Grand potential of free fermions on the diamond lattice at T = 1

The infinite diamond lattice has sites A and B in each cell (r₁,r₂,r₃). The bonds are A–B, A–B(−1,0,0), A–B(0,−1,0), A–B(0,0,−1) and their translates, where a bare letter means cell 0. Spinless fermions hop with the one-particle matrix h, whose elements are −1 on every bond, with site energies 1 on A and −1 on B measured from the chemical potential. With Boltzmann's constant 1, bound W = −T ln 2 − Ω, where Ω is the grand potential per site.

Bounds are rounded outwards (lower ones down, upper ones up), and the gaps between them come from the printed numbers.

Over h's eigenvalues ε, Ω = ⟨ε⟩/2 − T⟨ln 2cosh(ε/2T)⟩. So W is the mean of g(x) = ln cosh((1/2)√x) over the spectrum of x = h². As a sum of T ln(1 + x/ν²) over Matsubara frequencies ν, g has derivatives of alternating sign. The largest absolute row sum of h is 5, so x ≤ 25. The site energies anticommute with the hopping, so x ≥ 1.

Summing the squares in a row of hᵏ gives the diagonal of h²ᵏ.
h²: 5×1² = 5; h⁴: 5² + 12×1² = 37; h⁶: 4×8² + 5² + 12×2² + 24×1² = 353; h⁸: 37² + 12×14² + 6×4² + 24×2² + 12×1² = 3925.

For k = 0, 1, …, the moments mₖ = ⟨xᵏ⟩ begin 1, 5, 37, 353, 3925, 47945, 622465, 8427725. The means of (25 − x)xᵏ begin 20, 88, 572, 4900, 50180, 576160. Those of (x − 1)xᵏ begin 4, 32, 316, 3572, 44020, 574520, and with both factors 68, 484, 4328, 45280.

A Gauss, Radau or Lobatto rule replaces the spectrum by a few weighted nodes with the same moments up to order K, fixing none, one or both ends of x's range as nodes. The others are the roots of a polynomial that is orthogonal under the weight which vanishes at those ends. The rule integrates a Hermite interpolant of g, whose remainder has one sign, so rules with a node at 1 give lower bounds and the others upper bounds.
K = 1: Lobatto gives (5/6) g(1) + (1/6) g(25) ≈ 0.100 + 0.302, so W ≥ 0.402.
   Gauss gives g(5), so W ≤ 0.527.
K = 2: Radau gives (3/7) g(1) + (4/7) g(8) ≈ 0.051 + 0.445, so W ≥ 0.496.
   Radau gives (100/103) g(22/5) + (3/103) g(25) ≈ 0.458 + 0.053, so W ≤ 0.511.
K = 3: Lobatto gives (77/208) g(1) + 0.621584 g(121/17) + (5/608) g(25) ≈ 0.044465 + 0.440016 + 0.014914, so W ≥ 0.4993.
   Gauss, from the roots of x² − 14x + 33, gives (3/4) g(3) + (1/4) g(11) ≈ 0.25184 + 0.25020, so W ≤ 0.5021.
K = 4: Radau, from the roots of 5x² − 87x + 301, gives (17/73) g(1) + 0.62581 g((87 − √1549)/10) + 0.141313 g((87 + √1549)/10) ≈ 0.027972 + 0.316055 + 0.157194, so W ≥ 0.50122.
   Radau, from the roots of 77x² − 993x + 2167, gives 0.701601 g(2.78274) + 0.296396 g(10.1134) + (17/8489) g(25) ≈ 0.220094 + 0.277921 + 0.003632, so W ≤ 0.50165.
K = 5: Lobatto, from the roots of 1251x² − 20506x + 66332, gives 0.21036812 g(1) + 0.61936603 g(4.434372) + 0.16971304 g(11.95731) + 0.00055281219 g(25) ≈ 0.025268 + 0.293975 + 0.181055 + 0.001003, so W ≥ 0.501301.
   Gauss, from the roots of 17x³ − 387x² + 2358x − 3472, gives 0.519232 g(2.17411) + 0.395709 g(6.82348) + 0.08505913 g(13.76711) ≈ 0.129918 + 0.270566 + 0.100900, so W ≤ 0.501384.
K = 6: Radau, from the roots of 371x³ − 9836x² + 75651x − 159467, gives 0.15202 g(1) + 0.539290 g(3.46478) + 0.252064 g(8.56767) + 0.0566210 g(14.4797) ≈ 0.018260 + 0.206032 + 0.207336 + 0.069727, so W ≥ 0.501355.
   Radau, from the roots of 683x³ − 14810x² + 85215x − 118715, gives 0.4816165 g(2.061495) + 0.4155088 g(6.355169) + 0.1027320 g(13.26708) + 0.0001426785 g(25) ≈ 0.114715 + 0.267854 + 0.118543 + 0.000259, so W ≤ 0.501371.

Gaps are relative to the last row's midpoint, W ≈ 0.501.
K | W ≥ | W ≤ | gap/W
6 | 0.501355 | 0.501371 | 0.0032%
7 | 0.5013583 | 0.5013615 | 0.00064%
8 | 0.50136037 | 0.50136096 | 0.00012%
9 | 0.50136048 | 0.50136061 | 2.6×10⁻⁵%
These rules and 14 exact moments took 0.1 s. The high-temperature series begins 5/8 − 37/192 + 353/2880 − 13345/129024 ≈ 0.4514. At K = 8, knowing only x ≤ 50 gives W ≤ 0.50136116, and having no ceiling W ≤ 0.50136144, which multiply the gap by 1.3 and 1.8. A floor of 0 in place of 1 gives W ≥ 0.50136020, which multiplies it by 1.3.

The derivatives of ½√x tanh(√x/2T) and of √x alternate too. At K = 9, the first gives the energy −0.8364643 ≤ ⟨H − μN⟩ ≤ −0.8364628 per site, hence for the entropy s = (⟨H − μN⟩ − Ω)/T, 0.3580433 ≤ s ≤ 0.3580450. The second gives −1.05578 ≤ Ω ≤ −1.05545 at T = 0.